Bounds on the strength of the ¹A₁ → ¹B₁ line of H₂NO⁺

H₂NO⁺ is planar (yz), with N–O in that order along the twofold axis z. It has N–H = 1.06 Å, N–O = 1.17 Å and ∠HNO = 121°. Ĥ is the Coulomb Hamiltonian of 10 electrons (6 more are frozen) in 9 orbitals: 4a₁² 1b₂² 5a₁² 1b₁² 2b₂² of Hartree–Fock (RHF) in cc-pVDZ, and the 4 virtual combinations closest to the STO-3G space. Its rounded integrals define a finite-basis problem, not the continuum one. Energies are in mEh, with totals counted from E(RHF) = −130.081 Eh. The Fock levels are 4a₁ −1393 (53% on N), 1b₂ −1156 (55% on N), 5a₁ −1083 (71% on O), 1b₁ −959 (55% on N), 2b₂ −842 (73% on O), 2b₁ −195 (54% on O), 6a₁ 111 (67% on H), 3b₂ 228 (62% on H) and 7a₁ 441 (52% on N). Percentages are uncertified weights of orbitals on sets of like atoms and, below, of vectors in excitations i → a of the RHF determinant (only the largest are listed). The active orbitals are then relaxed to minimize the mean energy of the two states below (CASSCF), and keep their names.

ψ₀ is the lowest of 1408 ¹A₁ states and ψ₁ the lowest of 1280 ¹B₁ states (in C₂v), ω above it. Bound T = |⟨ψ₁|Σx|ψ₀⟩|, with the sum over electrons, in bohr, and this component's oscillator strength f = ⅔ωT² (ω in Eh), given sharp floors under the next level of each symmetry. The trial pairs φ₀, φ₁ start from the determinant with RHF's occupations and its best combination of single excitations (rank 0/1), and are improved by configuration interaction up to the given excitation ranks. Bounds are rounded outwards. Widths are taken from the printed bounds; other table entries, intermediate steps and diagnostics use unrounded values.

As an exception, the bounds on f come from the printed ones on T and ω. The sines s₀ and s₁ and the margin e are rounded up.

ψ₁ is 90% 5a₁ → 2b₁ and 4.2% 5a₁ 1b₁ → 2b₁². The second levels, rounded down and proved by untimed Cholesky factorizations, are β = 217 for ¹A₁ (90% 2b₂² → 2b₁²) and 519 for ¹B₁ (52% 5a₁ 1b₁ → 2b₁²). Filling the highest eigenvalues of x in these orbitals, 0.71, 0.23, 0, 0 and 0, with 10 electrons gives ‖Σx‖ ≤ 1.9.

A trial state with mean energy E and spread σ is within an angle tan θ ≤ σ/(β − E) of its target; call the resulting sines s₀ and s₁. Let t = |⟨φ₁|Σx|φ₀⟩|, and let Δ_j = √(‖Σx φ_j‖² − t²) be the size of whatever else the operator makes of φ_j. Splitting each ψ along and across its φ, Cauchy–Schwarz puts T within e = s₁Δ₀ + s₀Δ₁ + s₀s₁‖Σx‖ of t cos θ₀ cos θ₁.

At rank 4/5, tan θ₀ ≤ 32.78/(217 + 133.65) and tan θ₁ ≤ 17.97/(519 − 241.59), so s₀ = 0.0931 and s₁ = 0.0647. There t = 0.2291, Δ₀ = 0.810 (92% 4a₁ → 2b₁) and Δ₁ = 0.646 (71% 4a₁ 5a₁ → 2b₁² and 11% 5a₁ → 7a₁). So e = 0.0647×0.810 + 0.0931×0.646 + 0.0931×0.0647×1.9 ≈ 0.124, and T lies between 0.9936×0.2291 − e and 0.2291 + e, in [0.10, 0.36]. Temple's corrections σ²/(β − E) are 3.06 and 1.16, which put ω in [374.0, 378.4] about E₁ − E₀ = 375.25.
trial pair | dimensions | ms | t | Δ₀ | Δ₁ | s₀ | s₁ | T | ω | f
rank 0/1 | 1/4 | 0.6 | 0.2259 | 0.851 | 0.755 | 0.926 | 0.943 | [0, 3.4] | [−911, 1619] | ≤ 13
rank 2/3 | 73/256 | 11 | 0.2259 | 0.814 | 0.651 | 0.446 | 0.457 | [0, 1.3] | [302, 459] | [0, 0.52]
rank 3/4 | 289/664 | 56 | 0.2294 | 0.812 | 0.646 | 0.415 | 0.189 | [0, 0.80] | [358, 441] | [0, 0.19]
rank 4/5 | 737/1058 | 240 | 0.2291 | 0.810 | 0.646 | 0.0931 | 0.0647 | [0.10, 0.36] | [374.0, 378.4] | [0.002, 0.033]
rank 5/6 | 1144/1242 | 510 | 0.2291 | 0.810 | 0.646 | 0.0671 | 0.0102 | [0.17, 0.29] | [375.2, 376.9] | [0.007, 0.022]
rank 6/7 | 1357/1278 | 860 | 0.2291 | 0.810 | 0.646 | 0.00891 | 0.00179 | [0.221, 0.237] | [375.385, 375.414] | [0.0122, 0.0141]

At rank 6/7, 80% of e comes from the lower state's angle alone; the upper state is 277 below its β, and the lower one 351. T's interval, of first order in the errors, is 7.0% of its middle wide, while ω's, of second order, is 0.0077%. This space has no diffuse or outer correlating orbitals, so the real line can lie far from the model's. The starting pair gives f = 0.0121, within 1% of the enclosure.

Varying N–O, with new orbitals, rank 6/7 gives (omitting any geometry where the exact T or ω is too small, or ψ₁ is far from the starting φ₁):
N–O | upper state | s₀ | s₁ | T | ω
1.00 Å | 90% 5a₁ → 2b₁ | 0.00532 | 0.00150 | [0.2507, 0.2608] | [465.713, 465.727]
1.17 Å | 90% 5a₁ → 2b₁ | 0.00891 | 0.00179 | [0.221, 0.237] | [375.385, 375.414]
1.40 Å | 92% 5a₁ → 2b₁ | 0.0190 | 0.00265 | [0.138, 0.168] | [311.05, 311.17]
1.60 Å | 89% 5a₁ → 2b₁ | 0.0315 | 0.0149 | [0.060, 0.127] | [273.62, 273.88]

So T falls at each step from 1.00 Å to 1.60 Å. The energy ω falls at each step from 1.00 Å to 1.60 Å.